Moment hierarchy for the mixed-spin (5/2, 1/2) Heisenberg model on a partly bond-decorated square-octagon lattice, J = (1, 1)

Spins 5/2 (A sites) and 1/2 (B sites) sit on the infinite square-octagon lattice with an extra site on each bond of one kind. Its 2D cell has eight sites (A1 to A4, B1 to B4), and A4(0,−1) is A4 shifted by (0,−1) cells. Each cell's ten bonds form two symmetry classes:
class 1, J₁ = 1: A1–B1, A1–B2, A2–B2, A2–B3, A3–B1, A3–B4, A4–B3, A4–B4 (making octagons)
class 2, J₂ = 1: A1–A4(0,−1), A2–A3(1,0) (original bonds, making dimers)
H = Σ J Sᵢ·Sⱼ counts each bond once, with ħ = 1. Bound the ground-state energy per site, e.

Bounds and proved ranges are rounded outwards (lower ends down, upper ends up). Gaps and percentages come from the printed numbers.

Let c₁, c₂ be the means of ⟨S·S⟩ over each class. Then e = c₁ + 0.25 c₂. Squares give a first bound. Their four-spin terms cancel by S×S = iS, and an unbonded pair is given its extreme S·S.
Let S be A1's spin, and L₁ the sum over B1, B2 and L₂ the spin of A4(0,−1). For U = −4.3 S − 2.1 L₁ − 2.5 L₂ + iS×(0.8 L₁ + L₂) and V = 10.7 + S·(0.8 L₁ + L₂),
  0 ≤ U†·U + V² = 276.2775 + 38.06 S·L₁ + 45.5 S·L₂ + 10.01 L₁² + 24.5 L₁·L₂ + 15L₂².
On average S·L₁ = 2c₁, S·L₂ = c₂, L₁² ≤ 2, L₁·L₂ ≤ 2.5 and L₂² = 8.75, so 76.12 c₁ + 45.5 c₂ ≥ −488.7975.
Let S be B1's spin, and L₁ the sum over A1, A3. For U = −6S − 0.5 L₁ + iS×L₁ and V = 3 + S·L₁,
  0 ≤ U†·U + V² = 36 + 22S·L₁ + L₁².
On average S·L₁ = 2c₁ and L₁² ≤ 30, so 44c₁ ≥ −66.
Multiplying by 0.005495 and 0.01322 and adding gives e ≥ −3.55847 + R, with the remainder R = 0.00005 c₁ − 0.00003 c₂ (rounded away from zero). Since c₁ ≥ −7/4 and c₂ ≤ 25/4, R ≥ −0.00028. So e ≥ −3.5588.

Any state bounds e from above. These repeat a unit along the given cell vectors, perhaps with commuting or disjoint gates on top, so that interval arithmetic can evaluate them on the infinite lattice.
optimized unit | repeated by | e ≤
16 unentangled spins | (1,1) (1,−1) | −2.8125 + 10⁻⁶
16 spins with 20 commuting gates exp(−iθSᶻSᶻ), one a bond, in local axes | (1,1) (1,−1) | −3.2067
two 8-site clusters | (1,1) (1,−1) | −3.2513
two 8-site clusters joined by three 3-site and two 2-site gates | (1,1) (1,−1) | −3.3408

The matrix ⟨P†Q⟩ over any list of operators is positive semidefinite in every state. A ground state averaged over symmetries keeps its energy, so entries can be equated under translations and 8 point operations, and many vanish or coincide by spin symmetries and time reversal. Optimizing over the remaining entries, or moments, is a semidefinite program, whose dual certificate is verified in interval arithmetic. Lists are centred on A1 and B1, with 1 included, and reach is the sum of an operator's sites' distances from the centre, in bonds. For example, with A1, B1, A4(0,−1) as sites 0 to 2, the matrix's real part, summed over components, includes
P \ Q | S₀ | S₁ | S₂ | iS₀×S₁ | iS₀×S₂
S₀ | 35/4 | c₁ | c₂ | −c₁ | −c₂
S₁ | c₁ | 3/4 | ⟨S₁·S₂⟩ | c₁ | 0
S₂ | c₂ | ⟨S₁·S₂⟩ | 35/4 | 0 | c₂
iS₀×S₁ | −c₁ | c₁ | 0 | 35/8 − (1/2)c₁ | (35/4)⟨S₁·S₂⟩ − Re⟨(S₀·S₁)(S₀·S₂)⟩
iS₀×S₂ | −c₂ | 0 | c₂ | (35/4)⟨S₁·S₂⟩ − Re⟨(S₀·S₁)(S₀·S₂)⟩ | 1225/16 − c₂ − ⟨(S₀·S₂)²⟩

rung | operators added (how many at each centre) | moments | e ≥ | relative gap to −3.3408 | uncertified c₁, c₂ | seconds
1 | Sᵢ to reach 1 (4+3) | 5 | −4.7493 | 42% | −2.56, −8.75 | <0.1
2 | Sᵢ to reach 8 (78+77) | 180 | −4.7493 | 42% | −2.56, −8.75 | 0.1
3 | Sᵢ·Sⱼ on bonds to reach 7 (23+20) | 238 | −3.7968 | 14% | −1.61, −8.75 | 0.2
4 | Sᵢ×Sⱼ on bonds to reach 9 (34+32) | 412 | −3.4124 | 2.1% | −1.40, −8.05 | 0.5
5 | rank-2 SᵢSⱼ on bonds to reach 7 (23+20) | 412 | −3.4124 | 2.1% | −1.40, −8.05 | 0.4
6 | products of spins two steps apart to reach 4 (42+39) | 830 | −3.4056 | 1.9% | −1.39, −8.05 | 0.8
7 | three-spin products to reach 3 (28+20) | 1355 | −3.3915 | 1.5% | −1.39, −8.02 | 2
8 | Sᵢ·Sⱼ on bonds to reach 11 (49+48); Sᵢ×Sⱼ on bonds to reach 15 (87+86); rank-2 SᵢSⱼ on bonds to reach 11 (49+48); products of spins two steps apart to reach 12 (273+261); three-spin products to reach 8 (64+60) | 4463 | −3.3859 | 1.3% | −1.38, −8.01 | 42
Rank 2 is the symmetric traceless part of the tensor product, and pairs two steps apart get all three products. Three-spin products live on connected triples, as Sᵢ(Sⱼ·Sₖ) and Sᵢ·(Sⱼ×Sₖ). The levels of a two-arm star require 2c₁ ≥ −3, but rungs 1, 2 and 3 have −5.12, −5.12 and −3.22. Rung 4 has −2.80.

Starting from rung 7's −3.3915, each group of operators is either dropped or extended by one shell, and the extensions' gains were used to choose rung 8:
operators | e ≥ if dropped | next reach (how many) | moments | e ≥ if extended
Sᵢ | −3.4179 | not run | – | –
Sᵢ·Sⱼ on bonds | −3.3943 | 9 (34+32) | 1422 | −3.3915
Sᵢ×Sⱼ on bonds | −3.4141 | 11 (49+48) | 1521 | −3.3903
rank-2 SᵢSⱼ on bonds | −3.3915 | 9 (34+32) | 1422 | −3.3915
products of spins two steps apart | −3.3976 | 6 (81+72) | 1637 | −3.3903
three-spin products | −3.4056 | 5 (32+28) | 1440 | −3.3913
Dropping Sᵢ costs most, 0.0264 or 52% of that rung's gap. Adding Sᵢ·Sⱼ on bonds gained 0.9525 at first, but only 0.0028 of that is lost by dropping them now.

Rung 8 raises the −3.5588 worked out above to −3.3859, with a separate certificate that isn't printed. So −3.3859 ≤ e ≤ −3.3408, which is 0.5283 to 0.5734 below the unentangled state's −2.8125. Quantum Monte Carlo on 800 sites at temperature 1/20 gives an uncertified −3.3563 ± 0.0006, 66% of the way from the lower bound to the upper. Minimizing and maximizing a mean under rung 7 and e ≤ −3.3408 bounds it too.
symmetry-averaged mean | rung 8, uncertified | best trial state | proved range
c₁ | −1.384 | −1.366 | −1.457 to −1.263
c₂ | −8.006 | −7.900 | −8.310 to −7.537
S·S on A1–A2 (2 steps) | 4.260 | not run | 2.496 to 5.536
S·S on A1–B3(0,−1) (2 steps) | 1.111 | not run | 0.958 to 1.201
S·S on A1–B3 (3 steps) | −0.843 | not run | −1.201 to −0.284 (valid, but the solve stopped short)
S·S on A1–A2(−1,0) (3 steps) | −4.189 | not run | −5.656 to −2.328
S·S on A1–A4 (4 steps) | 3.802 | not run | not run

At other values of J₂, rung 7 and a state with commuting gates, its repeating unit and angles chosen afresh for each row, give these bounds, beside the rung's uncertified means:
J₂ | e ≥ | e ≤ | relative gap | c₁ | c₂ | S·S on A1–A2
0.25 | −1.9286 | −1.8743 | 2.9% | −1.47 | −7.41 | 5.60
0.5 | −2.4035 | −2.3066 | 4.2% | −1.44 | −7.74 | 5.06
0.75 | −2.8933 | −2.7528 | 5.1% | −1.41 | −7.91 | 4.63
1.25 | −3.8953 | −3.6653 | 6.3% | −1.37 | −8.10 | 3.99
1.5 | −4.4030 | −4.1270 | 6.7% | −1.35 | −8.15 | 3.77
2 | −5.4264 | −5.0570 | 7.3% | −1.31 | −8.22 | 3.43